Is the ground state in a magnetic field rotationally symmetric?

(a) A particle in the plane has H = −∇² − BL + B²r²/4 + v, with L its angular momentum, B = 1 and v = r²/2 + 8/r. Let E(m) be its lowest energy with L = m. Without a field the ground state has m = 0. Prove or refute that it still has.
(b) As in (a), with v = r²/2 + 16/r.

Bounds are rounded outwards (lower ones down, upper ones up). Differences and percentages come from the rounded numbers as printed.

(a) For ψ = rᵐe^(imθ)f(r) with m ≥ 0, f is a radial function in 2m + 2 dimensions with V = v + B²r²/4 − mB, and E(−m) = E(m) + 2mB.

For m = 2, V = 3r²/4 − 2 + 8/r. The state f = e^(−a²r²/2) has ⟨rⁿ⁺²⟩/⟨rⁿ⟩ = (n + 6)/(2a²) and ⟨r⟩ = 15√π/(16a), and kinetic energy 3a². So ⟨H⟩ = 3a² + 9/(4a²) − 2 + 3√π·a, which has a minimum near a = 0.768, and a = 3/4 gives E(2) ≤ 27/16 + 4 − 2 + 9√π/4 = 59/16 + 9√π/4 < 7.676.

For m = 0, V = 3r²/4 + 8/r. For real W(r), integrating ‖ψ′ + Wψ‖² by parts gives H = A†A + U, with A = d/dr + W and U = V + div W − W², where div W = W′ + W/r (it is enough to treat ψ that vanish near r = 0). As A†A ≥ 0, E(0) ≥ inf U, and a number lies under U if the difference can be written with no negative term. With W = br + a, U = (3/4 − b²)r² − 2abr + 2b − a² + (a + 8)/r, and inf U is largest near a = −1.25 and b = 0.866. For W = 5r/6 − 7/6,
  div W = 5/3 − 7/(6r) and W² = 25r²/36 − 35r/18 + 49/36
  U = r²/18 + 35r/18 + 11/36 + 41/(6r)
  r(U − 31/4) = r³/18 + 35r²/18 − 67r/9 + 41/6 = (r − 2)²(r/18 + 2/3) + (3/2)(r − 5/3)² ≥ 0
so E(0) ≥ 31/4 = 7.75.

So the claim is false. Uncertified, the levels for m = 0 to 4 are 8.3462, 7.7000, 7.5779, 7.7463 and 8.0786. The proved E(0) − E(2) ≥ 7.75 − 7.676 = 0.074 is 9.6% of the numerical difference.

(b) For m = 3, V = 3r²/4 − 3 + 16/r. Take f = φ = r^(13/2) e^(−4r), so that f′/φ = 13/(2r) − 4. Averaging over the normalized φ², ⟨rⁿ⁺¹⟩/⟨rⁿ⟩ = (n + 21)/8, so ⟨1/r²⟩ = 16/95, ⟨1/r⟩ = 2/5 and ⟨r²⟩ = 231/32. Then
  kinetic = ⟨16 − 52/r + 169/(4r²)⟩ = 16 − 104/5 + 676/95 = 44/19
  potential = ⟨3r²/4 − 3 + 16/r⟩ = 693/128 − 3 + 32/5 = 5641/640
and E(3) ≤ 44/19 + 5641/640 < 11.13.

For m = 0, V = 3r²/4 + 16/r. With W = br + a, U = (3/4 − b²)r² − 2abr + 2b − a² + (a + 16)/r, and inf U is largest near a = −1.69 and b = 0.866. For W = 2r/3 − 4/3,
  div W = 4/3 − 4/(3r) and W² = 4r²/9 − 16r/9 + 16/9
  U = 11r²/36 + 16r/9 − 4/9 + 44/(3r)
  r(U − 23/2) = 11r³/36 + 16r²/9 − 215r/18 + 44/3 = (11/36)r(r − 2)² + 3(r − 79/36)² + 95/432 ≥ 0
so E(0) ≥ 23/2 = 11.5.

So the claim is false. Uncertified, the levels for m = 0 to 5 are 12.390, 11.608, 11.212, 11.101, 11.186 and 11.407. The proved E(0) − E(3) ≥ 11.5 − 11.13 = 0.37 is 29% of the numerical difference.